⁶⁷As in the p3/2–f5/2–p1/2 shell model with a Gaussian force, spin 5/2

⁶⁷As is modelled as five protons and six neutrons outside an inert ⁵⁶Ni core, in the finite basis of the orbits 1p3/2, 0f5/2 and 1p1/2 at ε = 0, 0.8 and 1.1 MeV. They interact only through the force v exp(−r₁₂²/(0.8 b)²), for oscillator orbitals of length b, with v = −48, −32, −8 and 20 MeV in triplet-even, singlet-even, triplet-odd and singlet-odd states. Bound E, the lowest of the 12,878 levels with spin I = 5/2.

Bounds are rounded outwards (lower ones down, upper ones up). Gaps come from the printed numbers, and each set of other percentages is rounded to sum to 100%, counting any unlisted rest.

Diagonal elements of the interaction V, in MeV:
p3/2–p3/2, J = 0…3: −1.30, −0.96, −0.47, −1.66
p3/2–f5/2, J = 1…4: −2.04, −0.92, −0.59, −0.82 (T = 0) and −0.20, −0.24, −0.12, −0.58 (T = 1)
p3/2–p1/2, J = 1, 2: −1.90, −1.66 (T = 0) and −0.15, −0.79 (T = 1)
f5/2–f5/2, J = 0…5: −1.33, −0.84, −0.48, −0.67, −0.23, −1.60
f5/2–p1/2, J = 2, 3: −0.42, −1.31 (T = 0) and −0.53, −0.14 (T = 1)
p1/2–p1/2, J = 0, 1: −0.73, −1.25
Between J = 0 pairs in p3/2, f5/2, p1/2, V ≈ [−1.30, −0.46, −0.82; −0.46, −1.33, −0.36; −0.82, −0.36, −0.73].

Average over all determinants of protons (p3/2)⁴ (f5/2)¹, neutrons (p3/2)⁴ (f5/2)². Pair counts times means of the unrounded V, isospin 0 then 1, are 10·(−1.45023) + 18·(−0.60624) for p3/2–p3/2, 6·(−0.92357) + 18·(−0.32832) for p3/2–f5/2 and (7/6)·(−1.17949) + (11/6)·(−0.38925) for f5/2–f5/2. With Σε = 2.4, this centroid, taken without regard to spin, is −36.56.

H is the sum over 55 pairs of V + (ε₁ + ε₂)/10, whose lowest eigenvalues, with their (J, T), are at least −2.892 (1, 0), −2.550 (1, 0), −2.152 (0, 1) and −1.828 (3, 0). So E ≥ 55·(−2.892) ≥ −159.06. By Sasaki's bound one pair state holds at most (11 − 1)/2 = 5 pairs, so filling the multiplets gives E ≥ 15·(−2.892) + 15·(−2.550) + 15·(−2.152) + 10·(−1.828) ≥ −132.19.

Minimizing ⟨H⟩ over two-body density matrices that obey necessary conditions gives a lower bound. Coupled to good angular momentum, the matrix has 63 entries, with ⟨I²⟩ = 35/4 (which fixes the spin only on average) and ⟨T²⟩ ≥ 3/4. D, Q and G require ⟨O†O⟩ ≥ 0 for O = aa, a†a† and a†a, and T1 and T2 require ⟨O†O + OO†⟩ ≥ 0 for a†a†a† and a†a†a, in blocks labelled by the rank and isospin of O. Where a row's optimum clearly violates a block not yet imposed, one is named.
conditions | blocks, largest size | E ≥ | gap | violated eigenvalue | time
D | 10, 5 | −104.92 | 855% | G(1, 0): −5.9 | 30 ms
DQ | 20, 5 | −103.24 | 831% | G(1, 0): −4.5 | 40 ms
DG | 22, 8 | −48.34 | 65% | Q(1, 0): −0.048 | 60 ms
DQG | 32, 8 | −48.33 | 64% | T2(3/2, 1/2): −0.18 | 80 ms
+T1 | 45, 22 | −47.54 | 53% | T2(3/2, 1/2): −0.079 | 0.2 s
+T2 | 60, 66 | −46.61 | 40% | – | 1 s
From above, diagonalization (64,299 states, 10 s) gives −43.72. So −46.61 ≤ E ≤ −43.72 MeV, with the lower bound from the +T2 row, whose own certificate isn't printed. Gaps to that upper bound are shares of 7.16 MeV, the trial state's gain below the centroid.

In the trial state, the DQG certificate's squares make up its gap of 4.61 MeV (G 77%, D 22%, Q 1%). Of its 12 G blocks, these matter most. Listed, from unrounded values, are the lowest eigenvalue at the DQ optimum, the MeV lost if the block is dropped, its squares' value in the trial state, and the main transitions in its leading square.
block | eigenvalue | loss | value | transitions
(1, 1) | −2.04 | 5.3 | 1.42 | 30% f5/2→f5/2, 26% p3/2→p3/2, 19% p1/2→p3/2
(1, 0) | −4.50 | 1.8 | 0.30 | 40% p3/2→p3/2, 27% p1/2→p3/2, 16% f5/2→f5/2
(2, 1) | −1.14 | 1.3 | 0.44 | 30% f5/2→p1/2, 29% p1/2→p3/2, 18% f5/2→p3/2
(2, 0) | −4.42 | 1.0 | 0.50 | 40% f5/2→p1/2, 31% f5/2→p3/2, 14% f5/2→f5/2
(3, 0) | −4.35 | 0.70 | 0.48 | 69% f5/2→f5/2, 26% f5/2→p1/2
(4, 0) | −1.89 | 0.097 | 0.17 | 84% f5/2→p3/2, 16% p3/2→f5/2
(0, 1) | −2.12 | 0.072 | 0.11 | 68% f5/2→f5/2, 32% p3/2→p3/2
(3, 1) | −1.12 | 0.016 | 0.15 | 49% f5/2→f5/2, 36% f5/2→p1/2, 6% p1/2→f5/2

The orbits' occupations (uncertified), and the number of pairs in the fullest J = 0 isotriplet:
optimum | p3/2 | f5/2 | p1/2 | pairs
DQ | 4.00 | 5.00 | 2.00 | 36.20
DQG | 5.82 | 2.59 | 2.60 | 2.82
+T1 | 6.41 | 1.92 | 2.67 | 3.02
+T2 | 6.92 | 1.14 | 2.94 | 2.86
diagonalization | 6.55 | 2.25 | 2.20 | 2.60

With ⟨H⟩ ≤ −43.72 added, the last rung proves that the lowest state has, on average, 4.22 to 8.00 nucleons in p3/2, 0.11 to 4.74 in f5/2 and 0.63 to 4.00 in p1/2.